From DQ towards DQG, one inequality at a time: SeH at 1.8 Å, (5e, 4o)

The bond is stretched from 1.47 to 1.8 Å. H is the Coulomb Hamiltonian of 5 electrons in the 4 natural orbitals of a ²B₂ CASSCF/cc-pVDZ solution, with 15 inner orbitals (8 a₁, 1 a₂, 3 b₁, 3 b₂) kept full. This finite model is defined by its integrals in double precision, and its lower bounds say nothing about the continuum.

Orbitals (C2v labels; main atomic weights):
1 (b₁): Se 4pπ
2 (a₁): σ; Se 4p 55%, H 1s 44%
3 (b₂): Se 4pπ
4 (a₁): σ*; H 1s 52%, Se 4p 44%

The determinant Φ with occupations |2210⟩ and unpaired spins up lies at −2400.3419 hartree. E is H's lowest doublet eigenvalue, in millihartree (mEh) from there, and −E will be called the correlation energy. Starting from the DQ lower bound, how much does each short violated inequality of type G buy?

Energy bounds are rounded outwards (lower ones down, upper ones up). The gaps and percentages that follow come from the printed numbers, and are rounded up where marked ≤.

⟨H⟩ is linear in the one- and two-electron density matrices (the moments), so its minimum under conditions that every state obeys is a lower bound, here certified in interval arithmetic. The minimizing moments are called the optimum. With annihilators a, occupations n = a†a and their total N, ⟨B†B⟩ ≥ 0 for any linear combination B of monomials aa (D), a†a† (Q) or a†a (G). With S_z = S = 1/2, the sum rules are ⟨X(N↑ − 3)⟩ = ⟨X(N↓ − 2)⟩ = ⟨XS₊⟩ = 0 for X = 1 or a†a.

Full CI (5 ²B₂ functions) gives a state Ψ with the leading weights |2210⟩ 0.9586, |2012⟩ 0.0368, |2111⟩ 0.0043, |0212⟩ 0.0003 and occupations 1.999, 1.922, 1.000, 0.078. Ψ proves E ≤ −29.3381 and is numerically exact, so a lower bound's gap to that is its own slack. DQ gives E ≥ −29.4965, a gap of 0.54% of the correlation energy, and DQG gives E ≥ −29.3382 (≤ 0.00035%, in 0.03 s). Each step below finds a few monomials that expose a violation in the last optimum, imposes the condition on all their combinations (a small block of its matrix), and minimizes again. Progress is given as a share of the way from DQ to DQG. Moments are uncertified, and those of the DQ optimum include the occupations 1.998, 1.922, 1.002, 0.079.

Step 1. The optimum violates G on orbitals 2 [σ] and 4 [σ*]. Take B₁ = a†₄↑a₂↓ and B₂ = a†₄↑a₄↓.
rounded mean of | Ψ | DQ
B₁†B₁ = n₂↓(1−n₄↑) = n₂↓ − n₂↓n₄↑ | 0.9586 | 0.9580
B₂†B₂ = (1−n₄↑)n₄↓ = n₄↓ − n₄↑n₄↓ | 0.0007 | 0.0000
B₁†B₂ = (1 − n₄↑)a†₂↓a₄↓ | −0.0262 | −0.0269
For B = B₁ + 22B₂, the last column gives ⟨B†B⟩ = 0.9580 + 484×0.0000 − 44×0.0269 = −0.2256, against 0.1446 in Ψ. Then E ≥ −29.4091, up by 0.0874, and 55% of the way.

Step 2. The optimum violates G on orbitals 1 [Se 4pπ] and 4 [σ*]. Take B₁ = a†₄↑a₁↑ and B₂ = a†₁↓a₄↓.
rounded mean of | Ψ | after step 1
B₁†B₁ = n₁↑(1−n₄↑) = n₁↑ − n₁↑n₄↑ | 0.95932 | 0.95909
B₂†B₂ = (1−n₁↓)n₄↓ = n₄↓ − n₁↓n₄↓ | 0.00034 | 0.00030
B₁†B₂ = a†₁↑a₄↑a†₁↓a₄↓ = a†₁↑a†₁↓a₄↓a₄↑ | −0.01795 | −0.02311
In the last column the cross term's size exceeds the Cauchy–Schwarz limit √(0.95909×0.00030) = 0.01696. For B = B₁ + 30B₂, ⟨B†B⟩ = 0.95909 + 900×0.00030 − 60×0.02311 = −0.15751, against 0.18832 in Ψ. Then E ≥ −29.4088, up by 0.0003, and 55% of the way.

Step 3. The optimum violates G on orbitals 1 [Se 4pπ] and 2 [σ]. Take B₁ = a†₂↑a₁↑ and B₂ = a†₁↓a₂↓.
rounded mean of | Ψ | after step 2
B₁†B₁ = n₁↑(1−n₂↑) = n₁↑ − n₁↑n₂↑ | 0.0375 | 0.0376
B₂†B₂ = (1−n₁↓)n₂↓ = n₂↓ − n₁↓n₂↓ | 0.0003 | 0.0002
B₁†B₂ = a†₁↑a₂↑a†₁↓a₂↓ = a†₁↑a†₁↓a₂↓a₂↑ | 0.0035 | 0.0045
For B = B₁ − 6B₂, the last column gives ⟨B†B⟩ = 0.0376 + 36×0.0002 − 12×0.0045 = −0.0092, against 0.0063 in Ψ. Then E ≥ −29.4068, up by 0.0020, and 57% of the way.

Step 4. The optimum violates G on orbital 1 [Se 4pπ]. For B = a†₁↑a₁↓, B†B = (1−n₁↑)n₁↓ = n₁↓ − n₁↑n₁↓ has the rounded mean 0.0000 in Ψ, but −0.0002 in that optimum. Then E ≥ −29.3952, up by 0.0116, and 64% of the way.

Step 5. The optimum violates G on orbitals 1 [Se 4pπ], 2 [σ] and 4 [σ*]. Take B₁ = a†₂↑a₁↑, B₂ = a†₁↓a₄↓ and B₃ = a†₁↓a₂↓.
rounded mean of | Ψ | after step 4
B₁†B₁ = n₁↑(1−n₂↑) = n₁↑ − n₁↑n₂↑ | 0.03747 | 0.03753
B₂†B₂ = (1−n₁↓)n₄↓ = n₄↓ − n₁↓n₄↓ | 0.00034 | 0.00051
B₃†B₃ = (1−n₁↓)n₂↓ = n₂↓ − n₁↓n₂↓ | 0.00034 | 0.00050
B₁†B₂ = a†₁↑a₂↑a†₁↓a₄↓ = a†₁↑a†₁↓a₄↓a₂↑ | 0.00049 | 0.00060
B₁†B₃ = a†₁↑a₂↑a†₁↓a₂↓ = a†₁↑a†₁↓a₂↓a₂↑ | 0.00351 | 0.00433
B₂†B₃ = (1 − n₁↓)a†₄↓a₂↓ | 0.00000 | −0.00050
For B = B₁ − 4B₂ − 6B₃, the last column gives ⟨B†B⟩ = 0.03753 + 16×0.00051 + 36×0.00050 − 8×0.00060 − 12×0.00433 − 48×0.00050 = −0.01707, against 0.00911 in Ψ. Then E ≥ −29.3937, up by 0.0015, and 65% of the way.

Step 6. The optimum violates G on orbitals 1 [Se 4pπ], 2 [σ] and 4 [σ*]. Take B₁ = a†₄↑a₂↓, B₂ = a†₂↑a₄↓ and B₃ = a†₁↑a₁↓.
rounded mean of | Ψ | after step 5
B₁†B₁ = n₂↓(1−n₄↑) = n₂↓ − n₂↓n₄↑ | 0.95860 | 0.95838
B₂†B₂ = (1−n₂↑)n₄↓ = n₄↓ − n₂↑n₄↓ | 0.03675 | 0.03682
B₃†B₃ = (1−n₁↑)n₁↓ = n₁↓ − n₁↑n₁↓ | 0.00000 | 0.00000
B₁†B₂ = a†₂↓a₄↑a†₂↑a₄↓ = −a†₂↑a†₂↓a₄↓a₄↑ | 0.18770 | 0.18778
B₁†B₃ = a†₂↓a₄↑a†₁↑a₁↓ = a†₁↑a†₂↓a₄↑a₁↓ | 0.00000 | −0.00004
B₂†B₃ = a†₄↓a₂↑a†₁↑a₁↓ = a†₁↑a†₄↓a₂↑a₁↓ | 0.00000 | 0.00022
For B = B₁ − 5B₂ + 5B₃, the last column gives ⟨B†B⟩ = 0.95838 + 25×0.03682 + 25×0.00000 − 10×0.18778 − 10×0.00004 − 50×0.00022 = −0.01032, against 0.00035 in Ψ. Then E ≥ −29.3922, up by 0.0015, and 66% of the way.

Step 7. The optimum violates G on orbitals 1 [Se 4pπ] and 2 [σ]. Take B₁ = a†₂↑a₁↓ and B₂ = a†₁↑a₂↓.
rounded mean of | Ψ | after step 6
B₁†B₁ = n₁↓(1−n₂↑) = n₁↓ − n₁↓n₂↑ | 0.03747 | 0.03736
B₂†B₂ = (1−n₁↑)n₂↓ = n₂↓ − n₁↑n₂↓ | 0.00034 | 0.00030
B₁†B₂ = a†₁↓a₂↑a†₁↑a₂↓ = −a†₁↑a†₁↓a₂↓a₂↑ | −0.00351 | −0.00429
In the last column the cross term's size exceeds the Cauchy–Schwarz limit √(0.03736×0.00030) = 0.00335. For B = B₁ + 7B₂, ⟨B†B⟩ = 0.03736 + 49×0.00030 − 14×0.00429 = −0.00800, against 0.00499 in Ψ. Then E ≥ −29.3849, up by 0.0073, and 70% of the way.

Step 8. The optimum violates G on orbitals 2 [σ], 3 [Se 4pπ] and 4 [σ*]. Take B₁ = n₃↑, B₂ = n₂↓ and B₃ = n₄↓.
rounded mean of | Ψ | after step 7
B₁†B₁ = n₃↑ | 0.99713 | 0.99712
B₂†B₂ = n₂↓ | 0.95966 | 0.95958
B₃†B₃ = n₄↓ | 0.03781 | 0.03795
B₁†B₂ = n₂↓n₃↑ | 0.95966 | 0.95956
B₁†B₃ = n₃↑n₄↓ | 0.03781 | 0.03797
B₂†B₃ = n₂↓n₄↓ | 0.00034 | 0.00000
For B = B₁ − B₂ − B₃, the last column gives ⟨B†B⟩ = 0.99712 + 0.95958 + 0.03795 − 2×0.95956 − 2×0.03797 + 2×0.00000 = −0.00041, against 0.00034 in Ψ. Then E ≥ −29.3801, up by 0.0048, and 74% of the way.

Step 9. The optimum violates G on orbitals 2 [σ] and 4 [σ*]. Take B₁ = a†₄↑a₂↓, B₂ = a†₂↑a₄↓ and B₃ = a†₄↑a₄↓.
rounded mean of | Ψ | after step 8
B₁†B₁ = n₂↓(1−n₄↑) = n₂↓ − n₂↓n₄↑ | 0.95860 | 0.95839
B₂†B₂ = (1−n₂↑)n₄↓ = n₄↓ − n₂↑n₄↓ | 0.03675 | 0.03679
B₃†B₃ = (1−n₄↑)n₄↓ = n₄↓ − n₄↑n₄↓ | 0.00072 | 0.00072
B₁†B₂ = a†₂↓a₄↑a†₂↑a₄↓ = −a†₂↑a†₂↓a₄↓a₄↑ | 0.18770 | 0.18778
B₁†B₃ = (1 − n₄↑)a†₂↓a₄↓ | −0.02625 | −0.02622
B₂†B₃ = −n₄↓a†₄↑a₂↑ | −0.00514 | −0.00523
For B = B₁ − 6B₂ − 6B₃, the last column gives ⟨B†B⟩ = 0.95839 + 36×0.03679 + 36×0.00072 − 12×0.18778 + 12×0.02622 − 72×0.00523 = −0.00653, against 0.00004 in Ψ. Then E ≥ −29.3722, up by 0.0079, and 79% of the way.

Step 10. The optimum violates G on orbitals 1 [Se 4pπ] and 4 [σ*]. Take B₁ = a†₄↑a₁↓ and B₂ = a†₁↑a₄↓.
rounded mean of | Ψ | after step 9
B₁†B₁ = n₁↓(1−n₄↑) = n₁↓ − n₁↓n₄↑ | 0.95932 | 0.95888
B₂†B₂ = (1−n₁↑)n₄↓ = n₄↓ − n₁↑n₄↓ | 0.00034 | 0.00037
B₁†B₂ = a†₁↓a₄↑a†₁↑a₄↓ = −a†₁↑a†₁↓a₄↓a₄↑ | 0.01795 | 0.02044
In the last column the cross term's size exceeds the Cauchy–Schwarz limit √(0.95888×0.00037) = 0.01884. For B = B₁ − 38B₂, ⟨B†B⟩ = 0.95888 + 1444×0.00037 − 76×0.02044 = −0.06028, against 0.08608 in Ψ. Then E ≥ −29.3583, up by 0.0139, and 87% of the way.

Some later steps, taken in the same way:
step | type | the block's lowest eigenvalue | E ≥ | of the way | gap over −E
15 | G | −0.000044 | −29.3436 | 97% | 0.019%
17 | G | −0.000006 | −29.3425 | 97% | 0.015%

At step 10, withdrawing the block of step 1, 2, 3, 4, 5, 6, 7, 8, 9 or 10 would cost under 0.0001, 0.0014, under 0.0001, under 0.0001, 0.0007, 0.0007, 0.0131, 0.0046, 0.0208 or 0.0139 mEh. After step 17 the search finds nothing more to add. After step 17, the whole matrix still has an eigenvalue of −0.00012 in G.